Low levels of the Cornell potential for strangeonium, bounded by tangent power laws

In the continuum in three dimensions, H = −2∇² + V(r), in GeV and GeV⁻¹, for two quarks of mass 0.5, with V(r) = −0.25/r + 0.2r. A level (n,ℓ) has n radial nodes and angular momentum ℓ. Bound (0,0), (0,1), (1,0), (2,0), (1,2), (0,4), (2,1), (1,3) and (3,0), with errors relative to each level's kinetic energy.

Bounds are rounded outwards (lower ones down, upper ones up). Errors and gaps come from the printed numbers.

Here V′ = 0.25/r² + 0.2 is positive, and V″ = −0.5/r³. If V is a convex function of h(r), each tangent c + a h lies below V and bounds every level from below, by min–max. Concavity gives upper bounds. Any contact radius t is valid. The tables round the best t, and give the tangent's a and c, the level in the potential a h, and the bound that results. Errors are measured from the middle of the node count's intervals, in the last table.

For h = −1/r, rV″ + 2V′ = 0.4 is positive, so V is convex in h. Then a = 0.25 + 0.2t² and c = 0.4t. The Coulomb levels give E ≥ c − 0.125a²/N², with N = n + ℓ + 1. This is best where t³V′ = 0.25t + 0.2t³ equals 4N².
level | N | t | a | c | level of a h | lower | error
(0,0) | 1 | 2.6 | 1.602 | 1.0400 | −0.3208 | 0.719 | 51%
(0,1) | 2 | 4.2 | 3.778 | 1.68000 | −0.44604 | 1.233 | 31%
(1,0) | 2 | 4.2 | 3.778 | 1.68000 | −0.44604 | 1.233 | 75%
(2,0) | 3 | 5.6 | 6.522 | 2.2400 | −0.5908 | 1.649 | 83%
(1,2) | 4 | 6.8 | 9.498 | 2.7200 | −0.7048 | 2.015 | 45%
(0,4) | 5 | 7.9 | 12.732 | 3.1600 | −0.8105 | 2.349 | 14%
(2,1) | 4 | 6.8 | 9.498 | 2.7200 | −0.7048 | 2.015 | 68%
(1,3) | 5 | 7.9 | 12.732 | 3.1600 | −0.8105 | 2.349 | 38%
(3,0) | 4 | 6.8 | 9.498 | 2.7200 | −0.7048 | 2.015 | 87%

For h = r², rV″ − V′ = −0.75/r² − 0.2 is negative, so V is concave in h. Then a = 0.125/t³ + 0.1/t and c = 0.1t − 0.375/t. The oscillator gives E ≤ c + M√(2a), with M = 4n + 2ℓ + 3. This is best where t³V′ = 0.25t + 0.2t³ equals M².
level | M | t | a | c | level of a h | upper | error
(0,0) | 3 | 3.4 | 0.03259 | 0.2297 | 0.7659 | 0.996 | 24%
(0,1) | 5 | 4.9 | 0.021471 | 0.4135 | 1.0361 | 1.450 | 12%
(1,0) | 7 | 6.2 | 0.01665352 | 0.55952 | 1.27752 | 1.838 | 24%
(2,0) | 11 | 8.4 | 0.012116 | 0.7954 | 1.7123 | 2.508 | 23%
(1,2) | 11 | 8.4 | 0.012116 | 0.7954 | 1.7123 | 2.508 | 15%
(0,4) | 11 | 8.4 | 0.012116 | 0.7954 | 1.7123 | 2.508 | 5.1%
(2,1) | 13 | 9.4 | 0.010789 | 0.9001 | 1.9096 | 2.810 | 19%
(1,3) | 13 | 9.4 | 0.010789 | 0.9001 | 1.9096 | 2.810 | 12%
(3,0) | 15 | 10.4 | 0.0097265 | 1.00394 | 2.09211 | 3.097 | 22%

For h = r, V″ = −0.5/r³ is negative, so V is concave in h. Then a = 0.25/t² + 0.2 and c = −0.5/t. By scaling, E ≤ c + 2ε(0.5a)^(2/3), where ε is a node-count bound for −∇² + r.
level | ε | t | a | c | level of a h | upper | error
(0,0) | 2.3382 | 3.2 | 0.22441 | −0.1563 | 1.0879 | 0.932 | 6.6%
(0,1) | 3.3613 | 4.7 | 0.2113173 | −0.10638 | 1.50248 | 1.3961 | 1.6%
(1,0) | 4.088 | 5.8 | 0.20743 | −0.0862 | 1.8048 | 1.719 | 4.3%
(2,0) | 5.5206 | 7.9 | 0.20401 | −0.0633 | 2.4104 | 2.348 | 3.0%
(1,2) | 5.6298 | 8 | 0.203906 | −0.06250 | 2.45729 | 2.3948 | 0.92%
(0,4) | 5.7945 | 8.3 | 0.203629 | −0.06024 | 2.52689 | 2.4667 | 0.22%
(2,1) | 6.2077 | 8.9 | 0.20316 | −0.0562 | 2.7029 | 2.647 | 1.5%
(1,3) | 6.3322 | 9 | 0.2030864 | −0.055556 | 2.756461 | 2.7010 | 0.58%
(3,0) | 6.7868 | 9.7 | 0.20266 | −0.0515 | 2.9502 | 2.899 | 2.2%

A validated node count gives the true levels. They are shown with the gap between the best bounds above, the uncertified kinetic energy and mean radius, and the local power 1 + rV″/V′ there:
level | E between | envelope gap | ⟨T⟩ | ⟨r⟩ | power
(0,0) | 0.9075 and 0.9076 | 57% | 0.371 | 3.20 | 0.78
(0,1) | 1.38817 and 1.38818 | 32% | 0.503 | 4.73 | 0.89
(1,0) | 1.6929 and 1.6930 | 80% | 0.611 | 5.76 | 0.93
(2,0) | 2.3234 and 2.3235 | 86% | 0.812 | 7.84 | 0.96
(1,2) | 2.38721 and 2.38722 | 46% | 0.822 | 8.02 | 0.96
(0,4) | 2.46484 and 2.46485 | 14% | 0.843 | 8.27 | 0.96
(2,1) | 2.6336 and 2.6337 | 70% | 0.905 | 8.85 | 0.97
(1,3) | 2.69566 and 2.69567 | 38% | 0.920 | 9.04 | 0.97
(3,0) | 2.8767 and 2.8768 | 89% | 0.991 | 9.67 | 0.97

Of the eight steps between these levels in order of energy, the envelopes prove (0,0) < (0,1). Convexity in −1/r itself (Baumgartner–Grosse–Martin) puts (1,0) above (0,1), (2,1) above (1,2), (1,3) above (0,4) and (3,0) above (2,1), in fact by 0.30, 0.25, 0.23 and 0.24. Concavity in r² puts (2,0) below (1,2), (1,2) below (0,4) and (2,1) below (1,3), in fact by 0.064, 0.078 and 0.062.